Weighted clusters for the mixed-spin (1/2, 1) XXZ model on a bond-depleted face-centred cubic lattice, J = (1, 0.6, 0.4), Δ = −0.25

Spins 1/2 (A and B sites) and 1 (C sites) sit on an infinite face-centred cubic lattice with 3/8 of its bonds removed. Its 3D cell has four sites (A, B1, B2, C), and C(0,−1,0) is C shifted by (0,−1,0) cells. Each cell's 15 bonds form three symmetry classes:
class 1, J₁ = 1: B1–C, B1–C(0,−1,0), B1–C(1,−1,0), B2–C, B2–C(−1,0,0), B2–C(0,−1,0) (making sheets)
class 2, J₂ = 0.6: A–B1, A–B1(−1,0,0), A–B1(−1,1,0), A–B2(0,0,−1), A–B2(−1,0,−1), A–B2(0,−1,−1) (making sheets)
class 3, J₃ = 0.4: A–A(1,0,0), A–A(0,1,0), A–A(1,−1,0) (making sheets)
H = Σ J (SˣᵢSˣⱼ + SʸᵢSʸⱼ + Δ SᶻᵢSᶻⱼ) counts each bond once, with Δ = −0.25 and ħ = 1. Bound the ground-state energy per site, e.

Bounds are rounded outwards (lower ones down, upper ones up), and the levels in the term-by-term sum down. Unless stated otherwise, gaps and percentages come from the printed numbers.

Let t₁, t₂, t₃ be the means of ⟨SˣSˣ + SʸSʸ⟩ over each class and z₁, z₂, z₃ those of ⟨SᶻSᶻ⟩ over each class. Then e = 1.5 t₁ + 0.9 t₂ + 0.3 t₃ − 0.375 z₁ − 0.225 z₂ − 0.075 z₃. One bond splits by its total Sᶻ, with levels 0.0625 ± √(129/256), −0.125 in class 1; −0.2625, 0.3375, −0.0375 in class 2; −0.175, 0.225, −0.025 in class 3. Term by term, e ≥ −(3/2) × 0.6474 − (3/2) × 0.2625 − (3/4) × 0.175 = −1.4961.

Any state bounds e from above. These repeat a unit along the given cell vectors, perhaps with commuting or disjoint gates on top, so that interval arithmetic can evaluate them on the infinite lattice.
optimized unit | repeated by | e ≤
four unentangled spins | (1,0,0) (0,1,0) (0,0,1) | −0.9 + 10⁻⁶
four spins with 15 commuting gates exp(−iθSᶻSᶻ), one a bond, in local axes | (1,0,0) (0,1,0) (0,0,1) | −0.9265
one 13-site and one 11-site cluster | (2,1,0) (2,−2,0) (1,0,1) | −0.9166
one 13-site and one 11-site cluster joined by four 4-site and two 3-site gates | (3,−1,0) (1,0,1) (0,2,0) | −0.9245

For Anderson's cluster bound, spread one cell's total couplings, 6 for t₁, 3.6 for t₂, 1.2 for t₃, −1.5 for z₁, −0.9 for z₂ and −0.3 for z₃, over the matching terms in a cluster, to make an operator W. Averaged over its symmetry copies, ⟨W⟩ = 4e in the ground state, so e ≥ λ/4 for its lowest eigenvalue λ. The weights can be tuned, and other terms added with weights that cancel over equivalent places, since neither changes that average. These are five of 38 clusters tried with tuned weights, each the best trade-off of bound and simplicity in its size range, except IV, picked as a weaker contrast:
I, a class-1 bond with four of its ten neighbours: B1, C, A, A(1,0,0), B2, B2(1,0,0)
II, a class-1 bond with six of its ten neighbours: B1, C, A(1,−1,0), B2(0,1,0), A, A(1,0,0), B1(0,1,0), B1(−1,1,0)
III, a class-1 bond with eight of its ten neighbours: B1, C, A(1,−1,0), B2(0,1,0), A, A(1,0,0), B1(0,1,0), B1(−1,1,0), C(0,−1,0), C(1,−1,0)
IV, B1 with three of its six neighbours and seven further sites: B1, A, A(1,0,0), A(1,−1,0), B2(0,0,−1), B2(0,−1,−1), B2(1,−1,−1), C(0,−1,−1), A(0,1,0), A(0,−1,0), A(2,−1,0)
V, a class-1 bond with its ten neighbours and one further site: B1, C, A(1,−1,0), B2(0,1,0), A, A(1,0,0), A(0,1,0), B1(0,1,0), B1(−1,1,0), C(0,−1,0), C(1,−1,0), B2, B2(1,0,0)

The table has certified lower bounds on e, with the number of free weights in brackets. The gap is from a row's best bound to the best trial state's energy, relative to that energy's magnitude, 0.9265.
cluster | sites | bonds by class | equal weights | tuned weights | added one- and two-site terms | added three-site terms | gap | seconds
I | 6 | 3+2+1 | −1.0506 | −1.0390 (2) | none free | none free | 12% | 0.2
II | 8 | 4+5+3 | −1.0321 | −0.9994 (10) | −0.9994 (12) | −0.9994 (16) | 7.9% | 0.4
III | 10 | 6+5+3 | −1.0050 | −0.9686 (12) | −0.9662 (26) | −0.9661 (64) | 4.3% | 35
IV | 11 | 3+12+9 | −1.0346 | −1.0065 (6) | −1.0065 (8) | none free | 8.6% | 2
V | 13 | 10+7+5 | −0.9787 | −0.9588 (20) | −0.9539 (58) | not run | 3.0% | 83
On V, tuned weights close 38% of the gap from −0.9787 and added one- and two-site terms 9.4%. The 10 sites of III beat the 11 of IV by 0.0404.

Number the sites of III from 1 to 10. Each row's terms share its weight evenly.
for | terms | equal weight | mean in a ground state of that W | tuned weight
t₁ | 1–2 | 1 | −0.506 | 3.7
t₁ | 1–9, 1–10 | 2 | −0.573 | 1.6
t₁ | 2–4 | 1 | −0.604 | 0.2
t₁ | 2–7, 2–8 | 2 | −0.570 | 0.5
t₂ | 1–3 | 0.72 | 0.132 | 1.1
t₂ | 1–5, 1–6 | 1.44 | −0.245 | 2.3
t₂ | 5–8, 6–7 | 1.44 | −0.299 | 0.2
t₃ | 3–5, 3–6 | 0.8 | −0.223 | 0.9
t₃ | 5–6 | 0.4 | 0.214 | 0.3
z₁ | 1–2 | −0.25 | −0.043 | −2.5
z₁ | 1–9, 1–10 | −0.5 | −0.075 | 0.7
z₁ | 2–4 | −0.25 | −0.112 | 0.1
z₁ | 2–7, 2–8 | −0.5 | −0.088 | 0.2
z₂ | 1–3 | −0.18 | 0.015 | −0.2
z₂ | 1–5, 1–6 | −0.36 | −0.022 | −0.4
z₂ | 5–8, 6–7 | −0.36 | −0.062 | −0.3
z₃ | 3–5, 3–6 | −0.2 | −0.049 | −0.1
z₃ | 5–6 | −0.1 | 0.024 | −0.2
Equal weights let t₂ be −0.299 on 5–8 but 0.132 on the equivalent 1–3. Tuning gives these two terms the weights 0.10 and 1.1, and both means become −0.255 in a mixture of the tuned W's lowest states. For total Sᶻ = 1/2, 3/2, 5/2, 7/2, 9/2, W's lowest levels are −3.8749, −3.8420, −3.7545, −3.5795, −3.2435, and no other sector goes below the least of them. With these rounded weights, interval Cholesky factorization proves W ≥ −3.8750, so e ≥ −0.9688. The table's −0.9686 comes from a separate certificate, with the weights tuned to seven decimals.

That optimum still tells apart operators that the lattice makes equivalent. Added terms equalize the sets (a) and (b) in turn, each the best of up to four tried, using three of the 14 further free weights.
set | added terms | mean just before its turn | weight
(a) | SˣSˣ + SʸSʸ on 2–5, 2–6 | 0.508 | −0.33
(a) | SˣSˣ + SʸSʸ on 3–9, 3–10 | 0.531 | 0.17
(a) | SˣSˣ + SʸSʸ on 5–9, 6–10 | 0.531 | 0.16
(b) | SˣSˣ + SʸSʸ on 2–3 | 0.517 | −0.16
(b) | SˣSˣ + SʸSʸ on 5–10, 6–9 | 0.542 | 0.16
The 18 earlier weights are now 4.26, 1.1, 0.2, 0.44, 1.18, 2.24, 0.18, 0.76, 0.44, −3.12, 1.05, 0.21, 0.36, −0.27, −0.38, −0.25, −0.23, −0.07. With this rounding, W ≥ −3.8674, so e ≥ −0.9669, a gain of 0.0019. With unrounded weights, the two steps bring 67% and 33% of the gain. The table's −0.9662 comes from a separate certificate, with all 26 free weights tuned to seven decimals.

The best lower bound is the table's entry for V with added one- and two-site terms, whose certificate isn't printed. So −0.9539 ≤ e ≤ −0.9265, which is 0.0265 to 0.0539 below the unentangled state's −0.9.
uncertified mean | optimum of cluster V | best trial state | difference × coefficient in e
t₁ | −0.5346 | −0.5198 | 0.0222
t₂ | −0.2702 | −0.2467 | 0.0212
t₃ | 0.2364 | 0.2103 | −0.0078
z₁ | −0.0397 | −0.0311 | −0.0032
z₂ | −0.0282 | −0.0121 | −0.0036
z₃ | 0.0114 | 0.0293 | −0.0013
The last column adds up to 0.0275, which differs from cluster V's gap of 0.0274 owing to rounding.

Retuning cluster III, without added terms, at other values of Δ gives these bounds, beside some of its uncertified means:
Δ | e ≥ | z₁ | z₂ | z₃
−0.85 | −0.9445 | 0.06 | 0.10 | 0.19
−0.65 | −0.9392 | −0.04 | 0.01 | 0.12
−0.45 | −0.9523 | −0.05 | −0.02 | 0.06
−0.05 | −0.9871 | −0.06 | −0.02 | 0.03
0.15 | −1.0077 | −0.06 | −0.02 | 0.02
0.55 | −1.0561 | −0.08 | −0.02 | −0.01
Used as a trial state at another Δ, the original ground state has energy e + (1.5 z₁ + 0.9 z₂ + 0.3 z₃)(Δ + 0.25), which can't be below that row's bound. Since e ≤ −0.9265, Δ = 0.55 gives 1.5 z₁ + 0.9 z₂ + 0.3 z₃ ≥ (−1.0561 + 0.9265)/0.8 ≥ −0.162 and Δ = −0.85 gives 1.5 z₁ + 0.9 z₂ + 0.3 z₃ ≤ (−0.9445 + 0.9265)/(−0.6) ≤ 0.030.